Cutting a C₂₂H₁₆ dianion with four hexagons into fragments: lower bounds in the Hubbard model

The neutral parent is C₂₂H₁₆, with the SMILES C=Cc1ccc2cc3ccccc3c(-c3ccccc3)c2c1. Its 22 carbons, numbered in that order, have one π orbital each, and the 25 bonds are 1–2–…–20, 21–22, 3–22, 6–21, 8–13, 14–21 and 15–20. The Hamiltonian is H = −t Σ hᵢⱼ + U Σ nᵢ↑nᵢ↓, where hᵢⱼ = Σσ (c†ᵢσ cⱼσ + h.c.) hops along a bond. Here t = 1 and U = 6, so energies are in units of t.

We bound E₀, the lowest energy of this finite lattice model with 24 π electrons, using interacting pieces of at most six atoms.

Bounds are rounded outwards (lower ones down, upper ones up, after a tiny safety margin that can shift even round values). Gaps and percentages come from the printed numbers.

From above, the best determinant found, which breaks spin symmetry with |n↑ − n↓| up to 0.94, gives 2.128 and a matrix-product state of bond dimension 300 gives E₀ ≤ −1.392, with a hopping energy of −20.7. For a lower bound, put xᵢ = nᵢ − 1 and qᵢ = xᵢ²/2. Since Σxᵢ = 2, the on-site terms equal 6Σqᵢ + 6, and any multiple μ(Σxᵢ − 2) can be subtracted. If H is cut into pieces, E₀ is at least the sum of their lowest eigenvalues, each taken over all electron numbers N and spins S (Anderson's bound).

Start with the bonds. Each term is shared equally among those of the 25 pieces that contain it. Here μ = 3, which leaves a constant of 12. Like pieces share a row.

piece | how many | N, S | energy ≥
−h₁₂ + 6q₁ + 3q₂ − 3x₁ − (3/2)x₂ | 1 | 3, 1/2 | −1.0001
−h₂₃ + 3q₂ + 2q₃ − (3/2)x₂ − x₃ | 11 | 2, 0 | −1.1249
−h₄₅ + 3(q₄ + q₅) − (3/2)(x₄ + x₅) | 8 | 2, 0 or 3, 1/2 | −1.0001
−h₆,₂₁ + 2(q₆ + q₂₁) − (x₆ + x₂₁) | 5 | 2, 0 | −1.2361

So E₀ ≥ 12 − 1.0001 − 11×1.1249 − 8×1.0001 − 5×1.2361 = −15.5553. The pieces' ground states disagree: ⟨q₂⟩ is 0.122 in {2, 3} but 0.250 in {1, 2} (the symmetry-averaged trial state has 0.077). Moving a little of a term to the piece where it contributes the higher energy raises the sum.

The next table tunes the shares, then adds a free-electron piece that spans the whole graph (its minimum is −Σ|one-electron levels|), and then lets overlapping pieces trade terms Sᵢ·Sⱼ, xᵢxⱼ and longer hops that cancel in the sum. Each entry has its own tuned μ. A piece that lies inside a larger one is dropped. A linking piece is a bond that those rings miss, with its neighbours if that makes at most six.

pieces | how many | atoms in each | equal | tuned | free piece | trades | gap/hopping energy | seconds
bonds | 25 | 2 | −15.56 | −15.32 | −11.37 | −11.37 | 48% | 5.9
stars (an atom and its neighbours) | 21 | 3–4 | −6.12 | −4.76 | −4.76 | −4.71 | 16% | 11
connected triples | 35 | 3 | −7.95 | −6.86 | −6.73 | −6.21 | 23% | 21
hexagons with linking pieces | 6 | 5–6 | −3.86 | −3.13 | −3.13 | −3.01 | 7.8% | 32
connected sets of four | 57 | 4 | −7.19 | −4.25 | −4.25 | −4.05 | 13% | 140
bonds with all their neighbours | 24 | 4–6 | −5.74 | −3.67 | −3.67 | −3.40 | 9.7% | 130

For the hexagons with linking pieces, the three steps remove 30%, 0% and 5% of the equal shares' gap.

Here is a whole certificate on the hexagons with linking pieces, with the shares from the column “tuned” rounded. Here μ = 1.8, which leaves a constant of 9.6. A piece's slack is its mean in the trial state less its bound.

piece | copies | N, S | energy ≥ | slack
−(h₁₂ + h₂₃) − 0.3(h₃₄ + h₃,₂₂) + 6(q₁ + q₂) + 3.4q₃ + 0.7(q₄ + q₂₂) − 1.8(x₁ + x₂) − x₃ − 0.2(x₄ + x₂₂) | 1 | 6, 0 | −1.292 | 0.158
−0.7(h₃₄ + h₃,₂₂ + h₆,₂₁) − (h₄₅ + h₅₆ + h₂₁,₂₂) + 2.6q₃ + 5.3(q₄ + q₂₂) + 6q₅ + 3.4q₆ + 3.7q₂₁ − 0.8x₃ − 1.6(x₄ + x₂₂) − 1.8x₅ − x₆ − 1.2x₂₁ | 1 | 7, 1/2 | −2.651 | 0.371
−(h₆₇ + h₇₈) − 0.3(h₆,₂₁ + h₈,₁₃) − 0.2(h₁₃,₁₄ + h₁₄,₂₁) + 2.6(q₆ + q₈) + 6q₇ + 0.9(q₁₃ + q₂₁) + 0.6q₁₄ − 0.8x₆ − 1.8x₇ − 0.7x₈ − 0.2(x₁₃ + x₂₁) − 0.3x₁₄ | 1 | 6, 0 | −1.811 | 0.489
−(h₈₉ + h₉,₁₀ + h₁₀,₁₁ + h₁₁,₁₂ + h₁₂,₁₃) − 0.7h₈,₁₃ + 3.4q₈ + 6(q₉ + q₁₀ + q₁₁ + q₁₂) + 3.7q₁₃ − 1.1x₈ − 1.8(x₉ + x₁₀ + x₁₁ + x₁₂) − 1.2x₁₃ | 1 | 6, 0 | −2.790 | 0.253
−0.8(h₁₃,₁₄ + h₁₄,₂₁) − h₁₄,₁₅ − 0.2(h₁₅,₁₆ + h₁₅,₂₀) + 1.4(q₁₃ + q₂₁) + 5.4q₁₄ + 3q₁₅ + 0.5(q₁₆ + q₂₀) − 0.4(x₁₃ + x₂₁) − 1.5x₁₄ − 0.8x₁₅ − 0.2(x₁₆ + x₂₀) | 1 | 7, 1/2 | −1.675 | 0.467
−0.8(h₁₅,₁₆ + h₁₅,₂₀) − (h₁₆,₁₇ + h₁₇,₁₈ + h₁₈,₁₉ + h₁₉,₂₀) + 3q₁₅ + 5.5(q₁₆ + q₂₀) + 6(q₁₇ + q₁₈ + q₁₉) − x₁₅ − 1.6(x₁₆ + x₂₀) − 1.8(x₁₇ + x₁₈ + x₁₉) | 1 | 6, 0 | −2.602 | 0.091

So E₀ ≥ 9.6 − 1.292 − 2.651 − 1.811 − 2.790 − 1.675 − 2.602 = −3.221. The slacks add up to 1.829, which is this certificate's gap, and 27% of that lies in the piece on {6, 7, 8, 13, 14, 21}. The best entry in the table of all the cuts gives −3.01 ≤ E₀ ≤ −1.392.